7 repelling beads joined by 11 springs

Classical beads a to g move in three dimensions. Each of the springs ab, ac, bc, bd, be, bf, bg, cd, cf, cg, de has the energy r²/2, and each of the 21 pairs of beads adds 1/r, r being their distance. Springs can cross. Enclose the lowest energy E₀.

Bounds are rounded outwards (lower ones down, upper ones up), the best c down, and energies in other dimensions up. Unless stated otherwise, gaps come from the printed bounds.

For any w > 0, 1/r ≥ m(w) − wr²/2 with m = (3/2)w^(1/3), and equality at w = 1/r³. Giving each pair a weight w leaves Σ m(w) plus a quadratic form in the positions, with the matrix Ω = L − L(w), where L is the springs' graph Laplacian and L(w) that of the weights. So Ω ⪰ 0 proves E₀ ≥ Σ m(w).

Equal weights. The degrees are 2, 6, 5, 3, 2, 2, 2, and det(λ − L) = λ(λ − 2)²(λ − 7)(λ³ − 11λ² + 35λ − 31). Its lowest nonzero root, 1.4859, must cover the eigenvalue 7w of L(w), so w = 0.2122 (rounded down) and E₀ ≥ 18.78.

Paths. There are 11, 10 pairs at graph distances D = 1, 2. Try w = c/D³. By Cauchy–Schwarz a pair's r² is at most D times the sum of r² along a shortest path, so it loads each spring there by c/D², shared equally among such paths. The loads, divided by c, are
be: 1 + (7/2)/4 = 1.875
ab bf bg: 1 + (5/2)/4 = 1.625
cd: 1 + 2/4 = 1.5
ac bd cf cg: 1 + (3/2)/4 = 1.375
bc de: 1 + (1/2)/4 = 1.125
Loads up to 1 keep Ω ⪰ 0, so c ≈ 0.5333. The unrounded c gives m ≈ 1.2164, 0.6082 and E₀ ≥ 19.46. Testing Ω directly allows c = 0.6831, for 21.13.

Free weights. E is convex in the Gram matrix of the beads, so its minimum in 6 dimensions is easy to find, and its unrounded distances give the best w, here rounded down.
pairs | D | r | w | m | r in 3D
ab bf bg | 1 | 1.250 | 0.511 | 1.1992 | 1.18–1.32
ac cf cg | 1 | 1.136 | 0.681 | 1.3197 | 1.07–1.21
bc | 1 | 0.877 | 1.48 | 1.7094 | 0.86
bd | 1 | 1.055 | 0.852 | 1.4220 | 1.01
be | 1 | 1.285 | 0.471 | 1.1671 | 1.28
cd | 1 | 1.271 | 0.486 | 1.1793 | 1.33
de | 1 | 1.049 | 0.865 | 1.4292 | 1.04
ad df dg | 2 | 1.847 | 0.158 | 0.8109 | 1.67–2.16
ae ef eg | 2 | 2.255 | 0.0872 | 0.6652 | 2.23–2.36
af ag fg | 2 | 1.748 | 0.187 | 0.8578 | 1.58–2.14
ce | 2 | 1.996 | 0.125 | 0.7500 | 2.03
Ω has the diagonal 0.189, 1.664, 0.866, 0.323, 0.277, 0.189, 0.189, and exact elimination finds only the positive pivots 0.189, 0.397, 0.03, 0.004, 0.002, 0.0009. So E₀ ≥ 22.21. Weights of 14 digits (<0.01 s) give 22.22, and with the best of 150 descents in 3D,
22.22 ≤ E₀ ≤ 22.35.

Relative to the upper bound, the gap is 16% with equal weights, 13% with paths, 5.5% with the best c and 0.58% with free weights. The relaxed optimum spans 4 dimensions (numerically), with Σx² = 3.93, 1.53, 1.53, 0.654 along its principal axes. The trial has Σx² = 4.16, 2.29, 1.32. Of the gap, from unrounded values, 1.7% is the quadratic form Ω, and the tangents lose 98.3%, led by the rows of af (44.3%), ad (29.0%) and ac (10.3%). The best energies found in 1D (26.80) and in 2D (22.79) obey the same bound.